A ground-state bootstrap for a spin-½ chain with XX, ZZ and Z terms

Each site n ∈ ℤ has a spin ½, with Pauli matrices Xₙ, Yₙ, Zₙ, and

H = Σₙ [−XₙXₙ₊₁ + 0.5 ZₙZₙ₊₁ + 0.25 Zₙ].

Without a trial state, bound ⟨XₙXₙ₊₁⟩ and the energy per site, e, in every translation-invariant ground state.

Bounds are rounded outwards (lower ones down, upper ones up). Widths and percentages come from the printed bounds.

A ground state is stationary and no local operator A can lower its energy, so ⟨[H, A]⟩ = 0 and ⟨A†[H, A]⟩ ≥ 0. Here

[H, Xₙ] = 2i(0.25Yₙ + 0.5Zₙ₋₁Yₙ + 0.5YₙZₙ₊₁),
[H, Yₙ] = 2i(−0.25Xₙ − Xₙ₋₁Zₙ − 0.5Zₙ₋₁Xₙ − 0.5XₙZₙ₊₁ − ZₙXₙ₊₁),
[H, Zₙ] = 2i(Xₙ₋₁Yₙ + YₙXₙ₊₁).

A semidefinite program over locally translation-invariant density matrices on three spins gives only ⟨XₙXₙ₊₁⟩ ≥ −1. Each line adds one equation, or the real part of one inequality, rescaled and with its strings translated to the origin. It was picked for its gain and brevity, from up to 12 violated ones tried at that step. Its value at the previous optimum and the program's new bound follow. Any last steps that gained almost nothing are left out.
- A = 3Z₁ − iY₁X₂: ⟨Z₁ − 40X₁X₂ + 2Z₁Z₂ + 12X₁X₃⟩ ≤ −12 (was 52.00), and now ⟨XₙXₙ₊₁⟩ ≥ −0.005.
- A = X₁X₂ − 2Y₁Y₂ + 2Z₁Z₂: ⟨9Z₁ − 32X₁X₂ + 10Z₁Z₂ − 32X₁X₃ + 8Z₁Z₃⟩ ≤ 0 (was 37.28), and now ⟨XₙXₙ₊₁⟩ ≥ 0.146.
- A = X₁X₂ + Y₁Y₂ − 2Z₁Z₂: ⟨5X₁X₂ − Z₁Z₂ + 4X₁X₃ + Z₁Z₃⟩ ≥ 0 (was −0.98), and now ⟨XₙXₙ₊₁⟩ ≥ 0.157.
- A = 2Z₁ + iX₁Y₂ − iY₁X₂: ⟨6X₁X₂ + Y₁Y₂ + Z₁Z₂ − 2X₁X₃ + Z₁Z₃⟩ ≥ 2 (was 1.39), and now ⟨XₙXₙ₊₁⟩ ≥ 0.177.

Starting afresh from ⟨XₙXₙ₊₁⟩ ≤ 1:
- A = 2X₁ + 2X₂ − iY₁Z₂: ⟨13Z₁ − 16Y₁Y₂ + 36Z₁Z₂ + 8Z₁Z₃⟩ ≤ −8 (was 0.00), and now ⟨XₙXₙ₊₁⟩ ≤ 0.989.
- A = X₁Y₂: ⟨4Z₁ + X₁X₂ − Y₁Y₂ + 2X₁X₂Z₃ + 4X₁Z₂X₃ − 2Z₁Y₂Y₃⟩ = 0 (was 1.14), and now ⟨XₙXₙ₊₁⟩ ≤ 0.986.

Starting afresh from e ≤ 1.185:
- A = 2Z₁ − iX₁Y₂ − 2iY₁X₂: ⟨9Z₁ − 36X₁X₂ + 8Y₁Y₂ + 18Z₁Z₂ + 16X₁X₃ + 8Z₁Z₃⟩ ≤ −16 (was 61.54), and now e ≤ 0.119.
- A = X₁X₂ + Y₁Y₂ − Z₁Z₂: ⟨2X₁X₂ − Z₁Z₂ + 2X₁X₃ + Z₁Z₃⟩ ≥ 0 (was −2.79), and now e ≤ −0.203.
- A = X₁ + 2X₂ − iZ₁Y₂: ⟨5Z₁ − 2X₁X₂ − 4Y₁Y₂ + 12Z₁Z₂ + 4Z₁Z₃⟩ ≤ −4 (was 4.46), and now e ≤ −0.274.

The state may be averaged over complex conjugation and over the Pauli strings that commute with H, which settles many equations. With the remaining ones that fit the window (for single strings A within it), and the inequalities of all A on k adjacent spins, the bounds are as follows. Widths are those of e, relative to the estimate |e| ≈ 1.0717 from the trial state below.

spins | k | equations | ⟨XₙXₙ₊₁⟩ | e | width / |e| | time
3 | 2 | 2 | 0.249 to 0.982 | −1.129 to −0.528 | 56% | 0.06 s
4 | 3 | 10 | 0.440 to 0.945 | −1.122 to −0.724 | 37% | 0.2 s
5 | 3 | 44 | 0.519 to 0.936 | −1.084 to −0.782 | 28% | 0.5 s
6 | 3 | 184 | 0.560 to 0.935 | −1.083 to −0.818 | 25% | 6 s

A matrix-product state of bond dimension 16 has ⟨XₙXₙ₊₁⟩ = 0.9310 and proves e ≤ −1.0717. On six spins:

conditions | ⟨XₙXₙ₊₁⟩
equations only | −0.932 to 0.953
equations, k = 1 | −0.001 to 0.953
equations, k = 2 | 0.382 to 0.953
equations, k = 3 | 0.560 to 0.935
e ≤ −1.0717 only | 0.839 to 0.965
equations, k = 3, e ≤ −1.0717 | 0.894 to 0.935

The interval from commutators, of width 0.375, is 3.0 times wider than the one from the trial energy, of width 0.126. On six spins positivity alone gives e ≥ −1.083, and commutators add nothing to these digits. Without a trial state, the best bounds are 0.560 ≤ ⟨XₙXₙ₊₁⟩ ≤ 0.935 and −1.083 ≤ e ≤ −0.818. They come from the first table's row for six spins. The programs' certificates are not printed.